Confining the equilibrium size of ¹A₁ in two electrons on charges 1/2, 1/3, 1/2, 1/2 and 1/2 (trigonal bipyramid)

Two electrons move in the continuum around fixed point charges: X(1) and X(2) are the poles of a trigonal bipyramid with every edge R, and X(3), X(4) and X(5) go round its equator. In atomic units Ĥ = h₁ + h₂ + 1/r₁₂ + C/R, with h = −∇²/2 − (1/2)/r_X(1) − (1/3)/r_X(2) − (1/2)/r_X(3) − (1/2)/r_X(4) − (1/2)/r_X(5). Here C/R is the centres' exact repulsion, so C is 3·(1/6)/1 + 6·(1/4)/1 + (1/6)/1.633 ≈ 2.102. The point group is C3v, with X(1) at (0, 0, 0.76)R, X(2) at (0, 0, −0.87)R and X(3) at (0.58, 0, −0.06)R and the others placed by symmetry. E(R) is the lowest level in ¹A₁ (totally symmetric). Where is its minimum, with the shape held fixed?

Bounds are rounded outwards (lower ones down, upper ones up), C is rounded down in the bound for small R, and each chord's constant term comes from its rounded slope. Gaps and percentages come from the printed numbers, and the gaps are rounded up.

At each size, h is replaced by certified lower bounds on its levels, and 1/r₁₂ by the smaller (Q r₁₂ Q)⁻¹ on a set Q of orbital pairs. That is Bazley's lower bound on E, and it also gives a ρ below the next level. A normalized ψ of K correlated Gaussians gives the upper bound λ, with residual r = (Ĥ − λ)ψ. For a shift c that makes Ĥ + c positive, (Ĥ − E)(Ĥ − ρ)/(Ĥ + c) ≥ 0. This weighted form of Temple's inequality puts E within the gap μ(ρ + c)/(ρ − λ) of λ, for a certified μ ≥ ⟨r|(Ĥ + c)⁻¹|r⟩, rounded up far enough to cover the rounding of λ. An uncertified scan with a small basis locates the well and guides the choice of sizes. At R = 2.03, where ρ = −0.287 and c = 1.895:

K | λ | weighted gap
8 | −0.6108 | 0.00540·1.608/0.3238 ≤ 0.0269
16 | −0.61255 | 0.00119·1.608/0.32555 ≤ 0.00588
32 | −0.61292 | 0.000211·1.608/0.32592 ≤ 0.00105
64 | −0.612990 | 2.88×10⁻⁵·1.608/0.325990 ≤ 0.000143
128 | −0.6129987 | 3.99×10⁻⁶·1.608/0.3259987 ≤ 0.0000197

The well's lowest upper bound is U = −0.6129987, at R = 2.03. Other sizes, each with its own c, can do with fewer Gaussians where they lie well above that:

R | Bazley | ρ | K | λ | weighted gap | best lower bound L | seconds
0.8 | −0.1022 | 0.633 | 8 | −0.0664 | 0.00808·3.706/0.6994 ≤ 0.0429 | −0.1022 | 12
1.6 | −0.6080 | −0.159 | 32 | −0.58988 | 0.000226·1.978/0.43088 ≤ 0.00104 | −0.59092 | 17
1.94 | −0.6255 | −0.251 | 128 | −0.6122300 | 4.78×10⁻⁶·1.696/0.3612300 ≤ 0.0000225 | −0.6122525 | 80
2.012 | −0.6262 | −0.284 | 128 | −0.6129636 | 3.81×10⁻⁶·1.622/0.3289636 ≤ 0.0000188 | −0.6129824 | 80
2.03 | −0.6260 | −0.287 | 128 | −0.6129987 | 3.99×10⁻⁶·1.608/0.3259987 ≤ 0.0000197 | −0.6130184 | 79
2.053 | −0.6259 | −0.291 | 128 | −0.6129651 | 4.04×10⁻⁶·1.596/0.3219651 ≤ 0.0000201 | −0.6129852 | 73
2.12 | −0.6245 | −0.301 | 128 | −0.6124074 | 3.36×10⁻⁶·1.558/0.3114074 ≤ 0.0000169 | −0.6124243 | 77
2.5 | −0.6142 | −0.335 | 32 | −0.60012 | 0.000236·1.375/0.26512 ≤ 0.00123 | −0.60135 | 15
5.5 | −0.4430 | −0.378 | 8 | −0.4383 | 0.00575·0.66/0.0603 ≤ 0.0630 | −0.4430 | 9.8
12 | −0.3077 | −0.295 | 8 | −0.3052 | 0.00204·0.81/0.0102 ≤ 0.1620 | −0.3077 | 11

Scaling lengths by R turns R²Ĥ into a kinetic energy plus R times a fixed potential, so R²E is concave and lies above its chords. Between sizes a and b, R²(E − U) is therefore at least its own chord less |U|(R − a)(b − R). Give each size with L > U the reach w = R√((L − U)/|U|), rounded down. By Cauchy–Schwarz, E stays above U between two sizes whose reaches add up to more than the step between them:

R | L − U | w | w + next w, against the step
0.8 | 0.5107987 | 0.73 | 1.033 > 0.8
1.6 | 0.0220787 | 0.303 | 0.3706 > 0.34
1.94 | 0.0007462 | 0.0676 | 0.0779 > 0.072
2.012 | 0.0000163 | 0.0103 | —
2.03 | −0.0000197 | no reach | —
2.053 | 0.0000135 | 0.00963 | 0.07443 > 0.067
2.12 | 0.0005744 | 0.0648 | 0.4088 > 0.38
2.5 | 0.0116487 | 0.344 | 3.234 > 3
5.5 | 0.1699987 | 2.89 | 11.35 > 6.5
12 | 0.3052987 | 8.46 | —

For small R, uniting the centres and dropping the electrons' repulsion (1s², charge 7/3) gives E ≥ −49/9 + 2.102/R, which is at least −0.19 up to R = 0.4. Its reach there is 0.332, and 1.062 > 0.4 joins it to R = 0.8. For large R, the lowest level of h is above −0.2897 at R = 12 and never falls on stretching (Lieb and Simon), so from there on E ≥ −0.5794 > U. Over all R, then, E is lowest between R = 2.012 and 2.053 (±1.0%). The chords there, rounded down to R²E ≥ 2.5202233 − 2.4859167R and 2.5424589 − 2.4968702R, keep E above −0.613020 and −0.613025, so that minimum is in [−0.613025, −0.6129987]. The minimum is between 0.3629987 and 0.363025 below separated centres with one 1s electron on a charge 1/2 and one 1s electron on another charge 1/2 (−1/8 − 1/8 = −0.25), a depth known to ±0.0036%. Other ways of breaking up, or of changing shape, may lie lower. Bazley's bounds alone first exceed U at R = 1.6 and 5.5, going outwards.